Frustrating spins 1 on an 8-site fragment of the honeycomb lattice

All 8 sites have spin s = 1. H = Σ J Sᵢ·Sⱼ over 8 bonds:
J = 1 on 3–5, 4–6, 5–7, 6–8
J = −1 on 1–2, 1–3, 2–4
J = x on 5–6
As x rises from 0, bound the first point x* at which the ground state's total spin changes.

Bounds are rounded outwards (lower ones down, upper ones up), and the intercepts and slopes of the states' lines are rounded up. Percentages come from the printed bounds.

Write H = A + xB. For x ≤ 0, Lieb–Mattis applies to the sublattices {1,2,3,4,7,8} and {5,6}, of spins 6×1 = 6 and 2×1 = 2, so S = 4. Let E be the lowest energy with S = 4, and F that of the other 8 sectors. Certified diagonalization (<0.1 s) gives, at x = 0:
S | multiplets | energy ≥ | slope ⟨B⟩ ≤
0 | 91 | −6.623 | −0.504
1 | 232 | −7.295 | −0.482
2 | 280 | −7.882 | −0.364
3 | 238 | −8.346 | −0.069
4 | 154 | −8.724 | 0.390
5 | 76 | −6.770 | 0.757
6 | 28 | −4.799 | 0.107
7 | 7 | −1.904 | 1.001
The one sector left out has energy ≥ 0.999.

Split B into solvable pieces:
  S₅·S₆ ≥ −1×(1 + 1) = −2
So B ≥ −2. By Weyl, F ≥ −8.346 − 2x while E's state at x = 0 gives E ≤ −8.723 + 0.39x, so x* ≥ 0.377/2.39 ≥ 0.157.

E and F are concave, so they lie above their chords and below their states' lines ⟨A⟩ + x⟨B⟩. The spin holds while one of E's lines is under F's chords, and has changed once one of F's lines is under E's chords. A coarse scan first finds the spin changed at x = 1, so start there.
x = 1: E ≥ −8.858 with line −8.142 − 0.714x, and F ≥ −8.869 (S = 3) with line −7.948 − 0.92x.
  −8.723 + 0.39x minus F's chord is −0.377 at 0 and 0.536 at 1, so x* ≥ 1×0.377/0.913 ≥ 0.41.
  −7.948 − 0.92x minus E's chord is 0.776 at 0 and −0.01 at 1, so x* ≤ 1×0.776/0.786 ≤ 0.99.
x = 0.7: E ≥ −8.694 with line −8.435 − 0.368x, and F ≥ −8.624 (S = 3) with line −8.127 − 0.708x.
  [0, 0.7] is safe: at worst, at 0.7, −8.692 < −8.624.
  −8.142 − 0.714x minus F's chord is −0.0178 at 0.7 and 0.013 at 1, so x* ≥ 0.7 + 0.3×0.0178/0.0308 ≥ 0.873.
  −7.948 − 0.92x minus E's chord is 0.102 at 0.7 and −0.01 at 1, so x* ≤ 0.7 + 0.3×0.102/0.112 ≤ 0.974.
x = 0.9: E ≥ −8.792 with line −8.244 − 0.607x, and F ≥ −8.781 (S = 3) with line −8.01 − 0.855x.
  [0.7, 0.9] is safe: at worst, at 0.9, −8.790 < −8.781.
  −8.244 − 0.607x minus F's chord is −0.0093 at 0.9 and 0.018 at 1, so x* ≥ 0.9 + 0.1×0.0093/0.0273 ≥ 0.934.
  −7.948 − 0.92x minus E's chord is 0.016 at 0.9 and −0.01 at 1, so x* ≤ 0.9 + 0.1×0.016/0.026 ≤ 0.962.
x = 0.95: E ≥ −8.8231 with line −8.1938 − 0.6622x, and F ≥ −8.8237 (S = 3) with line −7.9796 − 0.8883x.
  −8.1938 − 0.6622x minus F's chord is −0.00878 at 0.9 and 0.00081 at 0.95, so x* ≥ 0.9 + 0.05×0.00878/0.00959 ≥ 0.9457.
  −7.9796 − 0.8883x minus E's chord is 0.01293 at 0.9 and −0.000385 at 0.95, so x* ≤ 0.9 + 0.05×0.01293/0.013315 ≤ 0.9486.

So 0.9457 ≤ x* ≤ 0.9486. The width is 0.31% of the lower end, and Weyl's bound reached 17% of that end. To first order in x, S = 3 would cross at (−8.346 + 8.724)/(0.39 + 0.069) ≈ 0.824. Classical spins start to cant near 0.200. Further diagonalization finds a ground state with S = 3 at x = 0.951, 1, 1.5, 2, 3 and 5; S = 4 at x = 10.